A strict-correlation bound on the ground state of three electrons hopping on 5 sites of a triangular lattice

A finite lattice model has three spin-½ electrons, at most two per site. Along two unit vectors at 60°, the sites are A (0,0), B (1,0), C (3,0), D (1,1), E (2,1):

  A B   C
     D E

The softened Coulomb pair energy 180/(r + 1) is rounded to w = 90, 66, 60, 49, 45 at squared distances r² = 1, 3, 4, 7, 9. A pair on one site has w = 180. A trap 18r² around D gives the rounded site energies v = A 54, B 18, C 54, D 0, E 18. With n_i counting the particles on site i, the Hamiltonian is Ĥ = T + Σ v_i n_i + W, where W is the total repulsion and T hops with amplitude −t = −5 along the bonds AB, BD, CE, DE. E₀ is its lowest eigenvalue.

Bounds are rounded outwards (lower ones down, upper ones up). Gaps come from the printed numbers.

The pair energies are
    A   B   C   D   E
A 180  90  45  66  49
B     180  60  90  66
C         180  66  90
D             180  90
E                 180

Upper bounds. Without hopping, the best configuration (list of occupied sites) is ADE, with repulsion 66 + 49 + 90 = 205 and site energy 72, so E₀ ≤ 277. A trial vector from diagonalizing 50 states of least |S_z| gives E₀ ≤ 269.44, with ⟨n⟩ = A 0.73, B 0.30, C 0.19, D 0.96, E 0.82. Gaps are relative to the 7.56 that hopping gains.

Lower bounds. For any potential u, Ĥ = (T + Σ (v_i + u_i) n_i) + (W − Σ u_i n_i). The first part describes free fermions, and is at least the sum of its lowest filled levels, which are rounded down here. The second is classical, and is at least its minimum over the 30 configurations.
1. Take u = 0. The filled levels sum to −2·2.50 + 17.31 = 12.31. The classical minimum is 177, at ACD. So E₀ ≥ 189.31 (gap 1060%).
2. Take u = −v, which leaves bare hopping. The filled levels sum to −2·8.67 − 5.00 = −22.34. The classical minimum is 205 + 72 = 277, at ADE. So E₀ ≥ 254.66 (gap 196%).
3. Take the mean field of the trial occupations, Σ_{j≠i} w_ij ⟨n_j⟩ + 90⟨n_i⟩, rounded and shifted: u = (0, 40, 0, 43, 28). The filled levels sum to 2·37.86 + 46.49 = 122.21. The classical minimum is 216 − 83 = 133, at BCD. So E₀ ≥ 255.21 (gap 188%).
4. Maximize over u, which is Kohn–Sham theory with the strictly correlated functional, and round: u = (0, 41, 5, 52, 35). The filled levels sum to 2·45.36 + 50.70 = 141.42. The classical minimum is 205 − 87 = 118, at ADE (tied with BCD and BDE). So E₀ ≥ 259.42 (gap 133%).

Before u is rounded, mixtures of the free ground states and of the classical minima share one density, A 0.58, B 0.42, C 0.15, D 1.00, E 0.85 (uncertified). The determinant of the filled levels is itself a trial state, with energy at most 308.6, which is worse than not hopping at all. The gap of 10.02 has two sources: the trial vector lies 8.20 above step 4's sum of levels and 1.82 above its classical minimum. Eight of the vector's likeliest configurations are
configuration | repulsion W | Σu | W − Σu above its minimum | probability
ADE | 66 + 49 + 90 = 205 | 87 | 0 | 0.564
BDE | 90 + 66 + 90 = 246 | 128 | 0 | 0.205
ACD | 45 + 66 + 66 = 177 | 57 | 2 | 0.125
BCD | 60 + 90 + 66 = 216 | 98 | 0 | 0.057
ABE | 90 + 49 + 66 = 205 | 76 | 11 | 0.029
ACE | 45 + 49 + 90 = 184 | 40 | 26 | 0.0036
AEE | 49 + 49 + 180 = 278 | 70 | 90 | 0.0035
ADD | 66 + 66 + 180 = 312 | 104 | 90 | 0.0033

Changing the hopping, with u optimized anew and each gap relative to that hopping's gain:
t | E₀ ≥, with u = 0 | E₀ ≥, best u | E₀ ≤ | gap
2 | 194.0 | 271.19 | 275.45 | 275%
5 | 189.3 | 259.42 | 269.44 | 133%
20 | 140.8 | 195.40 | 220.31 | 44%
50 | 16.5 | 63.55 | 96.94 | 19%
200 | −646.5 | −604.81 | −565.12 | 4.7%